A moment hierarchy for spins 1 on a polyhedron of 4 triangles, 6 quadrilaterals and 6 pentagons

All 19 sites have spin s = 1. H = Σ J Sᵢ·Sⱼ over 33 bonds:
J = 1 on the path 1–2–…–19, 1–8, 1–13, 2–15, 3–7, 4–15, 5–11, 6–10, 9–13, 11–16, 12–18, 12–19, 14–17, 14–18, 16–19, 17–19
It has 1.2×10⁹ states and 6 site symmetries. Enclose its ground-state energy E₀.

Bounds are rounded outwards (lower ones down, upper ones up). Gaps and percentages come from the printed bounds.

Luttinger–Tisza. As a matrix, J + diag(μ) ⪰ 0 for μ = 2.32 on {1,2,4,5,9,10}, 2.56 on {3,6,8}, 2.24 on {7}, 3.44 on {11,13,15}, 2.91 on {12,14,16} and 1.6 on {17,18,19}. Then H + ½Σ μSᵢ² is a sum of squares, and E₀ ≥ −½Σ μ s(s+1) = −½(6×2.32×2 + 3×2.56×2 + 2.24×2 + 3×3.44×2 + 3×2.91×2 + 3×1.6×2) ≥ −47.690. With s² instead, unentangled states have ⟨H⟩ ≥ −23.845.

Or split H into solvable pieces and their symmetry images, and add up the minima. S(A) sums the spins on the sites A:
  S₁₁·S(5,10,12,16) ≥ −1×(4 + 1) = −5; likewise S₁₃·S(1,9,12,14) and S₁₅·S(2,4,14,16)
  0.5 S₃·S(2,4,7) ≥ −0.5×1×(3 + 1) = −2; likewise S₆·S(5,7,10) and S₈·S(1,7,9)
  0.5 S₇·S(3,6,8) ≥ −0.5×1×(3 + 1) = −2
  0.5 S₁·S(2,8) ≥ −0.5×1×(2 + 1) = −1.5; likewise S₂·S(1,3), S₄·S(3,5), S₅·S(4,6), S₉·S(8,10) and S₁₀·S(6,9)
  0.5 S(12,18,19)² ≥ 0; likewise S(14,17,18)² and S(16,17,19)²
Pairs in several pieces get their full J: 2×0.5 = 1 on 1–2, 1–8, 3–7 (and pairs equivalent by symmetry). Subtract the squares' s(s+1) terms, 4.5×2 = 9. So E₀ ≥ −3×5 − 3×2 − 2 − 6×1.5 − 9 = −41. Luttinger–Tisza's optimum would make S₁₁·S(5,10,12,16) ≈ −6.9, below its minimum.

Singlets on 1–13, 3–7, 4–5, 6–10, 8–9, 11–12, 14–17, 15–16, 18–19 give E₀ ≤ −9×2 = −18.

Matrix-product states of spin 0 keeping 10, 30, 100 and 300 multiplets (15 s) certify E₀ ≤ −30.194, −31.001, −31.200 and −31.216. From below, minimize ⟨H⟩ over moments that obey ⟨O†O⟩ ≥ 0 for O in a growing span of operators, and two commutator conditions that any ground state meets. Quadratics are Sᵢ·Sⱼ, Sᵢ×Sⱼ and the symmetric traceless tensors SᵢᵃSⱼᵇ (also with i = j). Gaps are relative to the best trial energy, −31.216:
  the identity and the 19 spins, which is Luttinger–Tisza with the best μ (37 moments, <0.1 s): E₀ ≥ −47.582, gap 52%
  + quadratics on the 33 bonds (421 moments, 0.2 s): E₀ ≥ −33.803, gap 8.3%
  + quadratics on 90 pairs within distance 2 (1718 moments, 3 s): E₀ ≥ −33.488, gap 7.3%
  + ⟨[H, Sᵢ·Sⱼ×Sₖ]⟩ = 0 on connected sites (1718 moments, 3 s): E₀ ≥ −33.476, gap 7.2%
  + ⟨[O†, [H, O]]⟩ ≥ 0 on bonds (1718 moments, 4 s): E₀ ≥ −33.438, gap 7.1%
So −1.7599 ≤ E₀/19 ≤ −1.6429. Entanglement gains at least −23.845 + 31.216 = 7.371, and the enclosure's width, 2.222, is 30% of that.

The quadratics gain 14.094 in reaching −33.488. That bound falls to −34.738 (9% of the gain lost) without Sᵢ·Sⱼ, falls to −41.185 (55% of the gain lost) without Sᵢ×Sⱼ and falls to −33.506 (under 1% of the gain lost) without the tensors.

Uncertified mean ⟨Sᵢ·Sⱼ⟩ in the last relaxation (trial state in brackets), for 48 of the 171 pairs:
  distance 1: −1.061 (−0.879) on 3 pairs like 1–2, −1.219 (−1.179) on 6 pairs like 1–8, −1.165 (−1.107) on 6 pairs like 1–13, −1.079 (−0.983) on 3 pairs like 3–7, −0.975 (−0.943) on 6 pairs like 11–12, −0.918 (−0.899) on 6 pairs like 12–18, −0.452 (−0.289) on 3 pairs like 17–18
  distance 2: 0.270 (0.181) on 6 pairs like 1–3
  distance 3: −0.316 (−0.236) on 6 pairs like 1–4
  distance 4: 0.183 (0.163) on 3 pairs like 1–5
The pieces' gap of 31% arises as the trial state's unrounded correlations give S₁₁·S(5,10,12,16) ≈ −4.10 against −5, 0.5 S₃·S(2,4,7) ≈ −1.67 against −2, 0.5 S₇·S(3,6,8) ≈ −1.47 against −2, 0.5 S₁·S(2,8) ≈ −1.03 against −1.5 and 0.5 S(12,18,19)² ≈ 0.91 against 0.

With ⟨H⟩ at most the trial energy, quadratics and commutators certify that in any ground state ⟨Sᵢ·Sⱼ⟩, averaged over the 3 pairs like 17–18, is in [−0.96, 0.759], which leaves its sign open. Likewise S(S+1) ≤ 17.1, so the total spin is at most 3.